The order of the low levels of Li₂H⁵⁺ (equilateral triangle, R = 1 bohr)

Two electrons move in the continuum around fixed nuclei: Li(1), Li(2) and H form an equilateral triangle of side R, where R = 1. In atomic units Ĥ = h₁ + h₂ + 1/r₁₂, with h = −∇²/2 − 3/r_Li(1) − 3/r_Li(2) − 1/r_H. Energies omit the nuclear repulsion, 2·3/1 + 9/1 = 15. The point group is C2v, with Li(1) at (0, 0.50, −0.12), Li(2) at (0, −0.50, −0.12) and H at (0, 0, 0.74). Levels are numbered 1¹A₁, 2¹A₁, … in each sector. How much of their order can be proved?

Bounds are rounded outwards (lower ones down, upper ones up). Gaps come from the printed numbers.

The states of h below −2.06 are counted by the eigenvalues above 1 of its Birman–Schwinger kernel. Expanding that in 1518 Sturmians, with a bound on the rest, shows that eigenvalue number 14 is at most 0.945, so there are only 13: 6×a₁ + 3×b₂ + 3×b₁ + a₂. Gaussian orbitals |i⟩ approximate those, and 4×a₁ + 2×b₂ + a₂ + 2×b₁ more allow for correlation. Bounds on their residuals prove h ≥ Σ eᵢ|i⟩⟨i| − 2.06(1 − P), where P projects on all 22. These are the main ones used below, with their radius about the centre of charge, their mean inverse distance from each kind of centre (which shows where they sit) and their e:

orbital | √⟨r²⟩ | ⟨1/r_Li(1)⟩ | ⟨1/r_H⟩ | e
1a₁ | 0.644 | 2.06 | 1.12 | −9.283
1b₂ | 0.776 | 2.16 | 0.96 | −7.269
2a₁ | 1.04 | 1.06 | 1.65 | −4.841
1b₁ | 1.12 | 1.03 | 0.88 | −4.321
3a₁ | 1.6 | 0.85 | 0.68 | −3.544
4a₁ | 1.4 | 1.00 | 0.82 | −3.110
2b₂ | 1.7 | 0.81 | 0.77 | −2.921

Without repulsion a configuration has its bare energy, the sum of its e. A state with an electron outside P is only known to lie above −9.283 − 2.06 = −11.343, a ceiling on every bound from these orbitals. Bazley's projection restores part of the repulsion: by Cauchy–Schwarz, 1/r₁₂ is at least the operator that is (Q r₁₂ Q)⁻¹ on a set Q of configurations and 0 elsewhere, so that replacement lowers every level. Here Q holds all 484 products, and the true Ĥ in the same space gives upper bounds (15 s). Each gap is relative to the level's distance below the one-electron ion at −9.281.

level | leading configuration (uncertified) | its bare energy | lower | upper | gap
1¹A₁ | (1a₁)² 98% | −9.283 − 9.283 = −18.566 | −17.150 | −17.069 | 1.0%
1³B₂ | 1a₁ 1b₂ over 99% | −9.283 − 7.269 = −16.552 | −15.596 | −15.576 | 0.32%
1¹B₂ | 1a₁ 1b₂ 98% | −9.283 − 7.269 = −16.552 | −14.843 | −14.663 | 3.3%
2¹A₁ | (1b₂)² 66% | −7.269 − 7.269 = −14.538 | −13.253 | −13.161 | 2.4%
1³A₁ | 1a₁ 2a₁ 99% | −9.283 − 4.841 = −14.124 | −13.233 | −13.214 | 0.48%
3¹A₁ | 1a₁ 2a₁ 67% | −9.283 − 4.841 = −14.124 | −13.030 | −12.939 | 2.5%
1³B₁ | 1a₁ 1b₁ 99% | −9.283 − 4.321 = −13.604 | −12.733 | −12.713 | 0.58%
1¹B₁ | 1a₁ 1b₁ 97% | −9.283 − 4.321 = −13.604 | −12.596 | −12.545 | 1.6%
2³A₁ | 1a₁ 3a₁ 99% | −9.283 − 3.544 = −12.827 | −12.139 | −12.116 | 0.81%
4¹A₁ | 1a₁ 3a₁ 97% | −9.283 − 3.544 = −12.827 | −12.058 | −11.994 | 2.4%
3³A₁ | 1a₁ 4a₁ 99% | −9.283 − 3.110 = −12.393 | −11.627 | −11.563 | 2.8%
2³B₂ | 1a₁ 2b₂ 93% | −9.283 − 2.921 = −12.204 | −11.577 | −11.545 | 1.4%
2¹B₂ | 1a₁ 2b₂ 85% | −9.283 − 2.921 = −12.204 | −11.562 | −11.522 | 1.8%
5¹A₁ | 1a₁ 4a₁ 95% | −9.283 − 3.110 = −12.393 | −11.559 | −11.435 | 5.8%

The same calculation puts every other level at −11.377 or above, so exactly 8·1 + 6·3 = 26 states lie lower, counting each level's spin and spatial degeneracy. The proved order is 1¹A₁ < 1³B₂ < 1¹B₂ < {2¹A₁, 1³A₁} < 3¹A₁ < 1³B₁ < 1¹B₁ < 2³A₁ < 4¹A₁ < {3³A₁, 2³B₂, 2¹B₂, 5¹A₁}, with chains of overlapping enclosures in braces. Within braces, 3³A₁ lies below 2¹B₂ and 5¹A₁.

Separate Temple–Lehmann bounds with correlated Gaussians narrow 1¹A₁ to [−17.0742240, −17.0742129], 1³B₂ to [−15.5775540, −15.5775423], 1¹B₂ to [−14.6789581, −14.6789336], 2¹A₁ to [−13.16884, −13.16848] and 3¹A₁ to [−12.95106, −12.95044]. That sharpens the order to 1¹A₁ < 1³B₂ < 1¹B₂ < 1³A₁ < 2¹A₁ < 3¹A₁ < 1³B₁ < 1¹B₁ < 2³A₁ < 4¹A₁ < {3³A₁, 2³B₂, 2¹B₂, 5¹A₁}. Within braces, 3³A₁ lies below 2¹B₂ and 5¹A₁.

Where one configuration makes up at least half of both a triplet and a singlet of the same symmetry, the best of these enclosures test Hund's rule. The means are those of the pure configuration in each spin:

configuration | levels | ⟨r₁₂⟩ | ⟨1/r₁₂⟩ | singlet − triplet | lower level
1a₁ 1b₂ | 1³B₂, 1¹B₂ | 1.14, 0.675 | 0.988, 2.01 | [0.8985842, 0.8986204] | triplet
1a₁ 2a₁ | 1³A₁, 3¹A₁ | 1.24, 1.08 | 0.933, 1.19 | [0.26294, 0.28256] | triplet
1a₁ 1b₁ | 1³B₁, 1¹B₁ | 1.27, 1.13 | 0.919, 1.14 | [0.117, 0.188] | triplet
1a₁ 3a₁ | 2³A₁, 4¹A₁ | 1.59, 1.56 | 0.728, 0.874 | [0.058, 0.145] | triplet
1a₁ 4a₁ | 3³A₁, 5¹A₁ | 1.41, 1.38 | 0.853, 0.985 | [0.004, 0.192] | triplet
1a₁ 2b₂ | 2³B₂, 2¹B₂ | 1.73, 1.72 | 0.690, 0.769 | [−0.017, 0.055] | undecided